A moment bootstrap for the t–J model on the star lattice at n = 1/3

Spin-½ electrons move on an infinite two-dimensional lattice with sites A, B, C, D, E and F in each cell, and the operators c are projected so that no site is doubly occupied. Each cell's bonds, with the far end's cell offset in brackets, are of two types:
  α (in triangles): A–B, A–C, B–C, D–E, D–F, E–F, with t = −1, J = 0.2
  β (between triangles): A–D, E–B(1,0), F–C(0,1), with t = −1.5, J = 0.45
Each site has three bonds.

  H = Σ_bonds [−t T_ij + J(S_i·S_j − (1/4) n_i n_j)],

with T_ij = Σ_σ (c†_iσ c_jσ + h.c.), n_i = n_i↑ + n_i↓ and S_i the spin at i. There are n = 1/3 electrons per site, or 2 per cell, and e is the ground-state energy per site. Which families of operators raise the lower bound on e most?

Bounds on e are rounded outwards (lower ones down, upper ones up). Gaps and percentages come from the rounded bounds.

For any operators O_a, the matrix ⟨O_a† O_b⟩ is positive semidefinite. The expectation values (moments) of a ground state averaged over the symmetries of H obey this. So the least energy of all symmetric moments that do, and that have the given density, is a lower bound, which a sum of squares certifies. Sites are named by position, so B10 is site B of cell (1,0). The equation of motion
  [c↑(A00), H] = [c↑(B00) + c↑(C00)] + 1.5 c↑(D00) − 0.05 [n(B00) + n(C00)] c↑(A00) + 0.1([S(B00) + S(C00)]·σ c(A00))↑ − 0.5 n(A00) [c↑(B00) + c↑(C00)] + (S(A00)·σ [c(B00) + c(C00)])↑ − 0.1125 n(D00) c↑(A00) + 0.225(S(D00)·σ c(A00))↑ − 0.75 n(A00) c↑(D00) + 1.5(S(A00)·σ c(D00))↑
suggests which O to try, with σ the Pauli matrices.

Positive density matrices on single bonds, kept throughout, give e ≥ −1.16667. At that optimum the amplitudes g = ⟨c†_i↑ c_j↑⟩ around a site have Σg² = 3 × 0.1667² ≈ 0.083, within Pauli's limit ⟨n↑⟩(1 − ⟨n↑⟩) = 0.167 × 0.833 ≈ 0.139. Operators are taken from windows: those of radius 0 to 6, counted in bonds, around the sites A00 B00 hold 2, 5, 10, 16, 26, 38 and 53 sites. Taking as O every c_i and c†_i in the largest window gives −0.86397. That optimum has Σg² = 2 × 0.083² + 0.166² ≈ 0.041. The site is empty, spin up or spin down with probabilities 0.667, 0.1665 and 0.1665, and Cauchy–Schwarz limits Σg² to 0.667 × 0.1665 ≈ 0.111. With windows of radius 0, 1, 2, 3, 5 and 6 this bound is −1.16667, −0.86667, −0.86667, −0.86667, −0.86468 and −0.86397.

Upper bounds come from trial states. Uncorrelated sites, filled at random, have energy −17/1440. A Fermi sea with one fixed spin direction on each site (a net spin of 0.17 per site) gives e ≤ −0.76852. Separate strips holding 8/9 of the bonds, in matrix-product states of bond dimension 50, give e ≤ −0.74448. A gap is the distance from a lower bound to −0.76852, relative to the energy −17/1440 + 0.76852 ≈ 0.75671 gained over the uncorrelated sites.

Each round now tries every remaining family and keeps the best. One-site operators fill the window of radius 3, and the others that of radius 2, which has 12 bonds. Here a pair i, j is a bond; a triple i, j, k is any three connected sites; l is two bonds from i; ñ_i = n_i − 2/3. Adjoints and all spin components are included. The 5-site ρ is the density matrix of the sites A00 D00 E00 F00 C01. A ground state also has ⟨[H, O]⟩ = 0, which is tried for number-conserving O of low degree whose equation needs no new moments. Each entry is the rise of the rounded lower bound, in percent of the distance 0.09545 from −0.86397 to the upper bound, and 0 stands for anything under 0.05.
family | new moments at first | round 1 | round 2 | round 3 | round 4 | round 5
{n_i, S_i, c†_i c_j} | 148 | 42.1 | 4.6 | 4.2 | 0.1 | 0
c_i c_j | 33 | 0 | 0 | 0 | 0 | 0
ñ_i c_j | 179 | 23.8 | 5.8 | 5.4 | 0.9 | kept
S_i c_j | 231 | 50.2 | kept | kept | kept | kept
ñ_i ñ_j | 18 | 0 | 0 | 0 | 0 | 0
c_i c_j c_k | 127 | 0 | 0 | 0 | 0 | 0
ñ_i c_l | 177 | 2.0 | 0.2 | 3.3 | 0.6 | 0.6
S_i c_l | 213 | 6.1 | 16.6 | kept | kept | kept
5-site ρ | 280 | 35.3 | 7.1 | 6.5 | kept | kept
⟨[H, O]⟩ = 0 | 0 | no equations | no equations | no equations | no equations | 0.1
Once S_i c_j is in, the gain from S_i c_l grows from 6.1% to 16.6%. Once S_i c_l is in, the gain from ñ_i c_l grows from 0.2% to 3.3%. Most of what {n_i, S_i, c†_i c_j} offered in round 1 is also supplied by S_i c_j. Most of what 5-site ρ offered in round 1 is also supplied by S_i c_j.

In the ladder each row adds to those above it. The last columns are some uncertified means at one optimum. Sums and limits use their unrounded values.
added | moments | largest matrix | seconds for this solve alone | lower bound | gap | T_ij on α | S_i·S_j on α | n_i n_j on α | T_ij on β | n_i n_j on β | Σg² | its Cauchy–Schwarz limit
bonds only | 7 | 2 | <0.1 | −1.16667 | 53% | −0.667 | 0.000 | 0.000 | −0.667 | 0.000 | 0.083 | 0.111
c_i | 68 | 53 | <0.1 | −0.86397 | 13% | −0.332 | −0.126 | 0.167 | −0.665 | 0.001 | 0.041 | 0.111
S_i c_j | 299 | 77 | 0.3 | −0.81606 | 6.3% | −0.320 | 0.009 | 0.172 | −0.651 | 0.007 | 0.039 | 0.111
S_i c_l | 633 | 97 | 0.9 | −0.80022 | 4.2% | −0.312 | 0.013 | 0.159 | −0.642 | 0.011 | 0.038 | 0.111
5-site ρ | 857 | 97 | 2 | −0.79406 | 3.4% | −0.311 | 0.016 | 0.083 | −0.642 | 0.009 | 0.038 | 0.111
ñ_i c_j | 1159 | 121 | 3 | −0.79322 | 3.3% | −0.310 | 0.015 | 0.086 | −0.642 | 0.009 | 0.038 | 0.111
ñ_i c_l | 1475 | 141 | 5 | −0.79264 | 3.2% | −0.310 | 0.015 | 0.087 | −0.641 | 0.009 | 0.038 | 0.111
all the others at once | 1731 | 141 | 7 | −0.79255 | 3.2% | −0.310 | 0.015 | 0.087 | −0.640 | 0.009 | 0.038 | 0.111

From the bound −0.79264 after round 5, leaving out S_i c_l costs 0.01271; S_i c_j costs 0.01109; c_i costs 0.00872; 5-site ρ costs 0.00143; ñ_i c_j costs 0.00084; ñ_i c_l costs 0.00058.

The gap 0.02403 of the best bound splits among the terms of H by the difference of their uncertified means:
term | coefficient per site | mean in the bound | in the best trial state | part of the gap
T_ij on α bonds | 1 | −0.3104 | −0.3010 | 0.009
S_i·S_j on α bonds | 0.2 | 0.0150 | 0.0221 | 0.001
n_i n_j on α bonds | −0.05 | 0.0868 | 0.0885 | −0.00009
T_ij on β bonds | 0.75 | −0.6401 | −0.6234 | 0.013
S_i·S_j on β bonds | 0.225 | −0.0010 | 0.0035 | 0.001
n_i n_j on β bonds | −9/160 | 0.0092 | 0.0139 | −0.0003

Result: −0.79255 ≤ e ≤ −0.76852, a gap of 3.2%.